Local energies of the spin-(½, 1) Ising two-leg ladder with single-ion anisotropy and a field along x

Each cell n ∈ ℤ has spins aₙ and bₙ of lengths ½ and 1 (ħ = 1), and

H = Σₙ [aᶻₙaᶻₙ₊₁ + bᶻₙbᶻₙ₊₁ + 1.5 aᶻₙbᶻₙ + (bᶻₙ)² − 0.75 (aˣₙ + bˣₙ)].

Bound the ground-state energy per cell, e, by Barta's inequality with Jastrow functions.

Bounds are rounded outwards (lower ones down, upper ones and ⟨H⟩ up), but values after ≈ are rounded to the nearest. Gaps come from the printed bounds.

No off-diagonal element in the z basis is positive. The ground state is then nonnegative, so for any ψ > 0, e is an average of the local energy Hψ/ψ per cell over configurations, and at least its minimum. For spins of length s and z component m, put ψ = φ Π √binomial(2s, s + m). A step from m to m ± 1 then contributes s ∓ m in place of a square root. A pattern lists the sites in the order a₁, b₁, a₂, … and repeats. In patterns, +, 0 and − are m = 1, 0 and −1.

For φ = 1 the local energy is 1.875 on ↑+, −0.875 on ↑0, 0.375 on ↑−, 0 on ↑+↑0, −1.25 on ↑0↓+, −1.375 on ↑0↓0 and −2.125 on ↑−↓+, and a search of all patterns finds nothing lower than −2.125.

For φ = Πₙ u^((bᶻₙ)²), lowering aᶻₙ multiplies φ by 1; lowering bᶻₙ, by u^(−2bᶻₙ + 1) (with the values before the move).

pattern | local energy | at u = 8/5
↑+ | 2.625 − 0.75u⁻¹ | 2.1563
↑0 | −0.125 − 0.75u | −1.3250
↑− | 1.125 − 0.75u⁻¹ | 0.6563
↑+↑0 | 0.75 − 0.375(u⁻¹ + u) | −0.0844
↑0↓+ | −0.5 − 0.375(u⁻¹ + u) | −1.3344
↑0↓0 | −0.625 − 0.75u | −1.8250
↑−↓+ | −1.375 − 0.75u⁻¹ | −1.84375

Each piece of the local energy depends on at most three consecutive spins, so a configuration is a path through overlapping words, and the lowest is a cycle. The table shows a few, including the lowest from a search of them all, the pattern ↑−↓+, so e ≥ −1.84375.

For φ = Πₙ u^(2 aᶻₙbᶻₙ) v^((bᶻₙ)²) w^(2 bᶻₙaᶻₙ₊₁), lowering aᶻₙ multiplies φ by u^(−2bᶻₙ) w^(−2bᶻₙ₋₁); lowering bᶻₙ, by u^(−2aᶻₙ) v^(−2bᶻₙ + 1) w^(−2aᶻₙ₊₁).

pattern | local energy | at u = 7/9, v = 10/9, w = 5/4
↑+ | 3 − 0.375u⁻²w⁻² − 0.75u⁻¹v⁻¹w⁻¹ | 1.9090
↑0 | −0.125 − 0.375(u⁻¹vw⁻¹ + uvw) | −0.9587
↑− | 1.5 − 0.75uv⁻¹w − 0.375u²w² | 0.4893
↑+↑0 | 1.125 − 0.1875(u⁻² + u⁻¹vw⁻¹ + w⁻² + uvw) − 0.375u⁻¹v⁻¹w⁻¹ | −0.0689
↑+↓− | 0.5 − 0.375u⁻²w² − 0.75u⁻¹v⁻¹w | −1.5534
↑0↓0 | −0.625 − 0.375(u⁻¹vw + uvw⁻¹) | −1.5539
↑−↓+ | −1 − 0.75uv⁻¹w⁻¹ − 0.375u²w⁻² | −1.5652

With words of three spins, the search finds no cycle below the pattern ↑−↓+, so e ≥ −2113/1350 ≈ −1.5652.

For φ = Πₙ u^(2 aᶻₙbᶻₙ) v^(2 aᶻₙaᶻₙ₊₁) w^(2 bᶻₙaᶻₙ₊₁) t^(bᶻₙbᶻₙ₊₁), lowering aᶻₙ multiplies φ by u^(−2bᶻₙ) v^(−2aᶻₙ₋₁ − 2aᶻₙ₊₁) w^(−2bᶻₙ₋₁); lowering bᶻₙ, by u^(−2aᶻₙ) w^(−2aᶻₙ₊₁) t^(−bᶻₙ₋₁ − bᶻₙ₊₁).

pattern | local energy | at u = 3/4, v = 5/7, w = 6/5, t = 2/3
↑+ | 3 − 0.375u⁻²v⁻²w⁻² − 0.75u⁻¹w⁻¹t⁻² | 0.2176
↑0 | 0.25 − 0.375(u⁻¹w⁻¹ + v⁻² + uw) | −1.2392
↑− | 1.5 − 0.75uwt⁻² − 0.375u²v⁻²w² | −0.6141
↑+↑0 | 1.125 − 0.1875(u⁻²v⁻² + u⁻¹w⁻¹t⁻² + v⁻²w⁻² + uwt²) − 0.375u⁻¹w⁻¹ | −0.7440
↑0↓+ | −0.125 − 0.1875(u⁻¹wt⁻² + v²w⁻² + uw⁻¹t² + u²v²) − 0.375uw⁻¹ | −1.2067
↑0↓0 | −0.25 − 0.375(u⁻¹w + v² + uw⁻¹) | −1.2757
↑−↓+ | −1 − 0.75uw⁻¹t² − 0.375u²v²w⁻² | −1.2831

With words of five spins, the search finds no cycle below the pattern ↑−↓+, so e ≥ −1.2831.

A matrix-product state of bond dimension 16 gives e ≤ −1.2229. Each row below optimizes one factor for every product of z components of its type and of even degree. Distances count places in the order above. The factors printed above were simplified, so a row of the same type can do better. A gap is the distance to −1.2229 as a fraction of that bound's depth below the infinite-temperature energy of 2/3.

products | factors | e ≥ | gap | some lowest patterns | ⟨H⟩ in ψ | time
one site | 1 | −1.839 | 33% | ↑0↓0, ↑−↓+ | −0.322 | 0.01 s
pairs, distance ≤ 1 | 3 | −1.561 | 18% | ↑+↓−, ↑0↓0, ↑−↓+ | −0.720 | 0.01 s
pairs, distance ≤ 2 | 5 | −1.260 | 2.0% | ↓0, ↑0↓+, ↑0↓0 | −1.079 | 0.02 s
pairs, distance ≤ 3 | 7 | −1.256 | 1.8% | ↑+↑−, ↑0↑−, ↑0↓+ | −1.114 | 0.04 s
pairs, distance ≤ 4 | 9 | −1.247 | 1.3% | ↑0↓0, ↑−↓+, ↑0↑0↓0↓0 | −1.125 | 0.1 s
pairs, distance ≤ 5 | 11 | −1.246 | 1.2% | ↑0↓0, ↑−↓+, ↑0↑−↓+↓0 | not computed | 0.6 s
degree ≤ 4, distance ≤ 2 | 9 | −1.249 | 1.4% | ↓0, ↑0↓0, ↑−↓+ | −1.105 | 0.04 s
degree ≤ 4, distance ≤ 3 | 19 | −1.240 | 0.90% | ↑0, ↓+, ↓0 | −1.154 | 0.3 s

So local energies and that state give −1.240 ≤ e ≤ −1.2229. The lower bound comes from the optimized factors of the row “degree ≤ 4, distance ≤ 3”, by a separate certificate that is not printed. For comparison, locally translation-invariant density matrices on five spins give e ≥ −1.2258 (0.2 s), a gap of 0.0029, which is 5.9 times narrower than the 0.0171 of local energies. Altogether, with those density matrices, −1.2258 ≤ e ≤ −1.2229.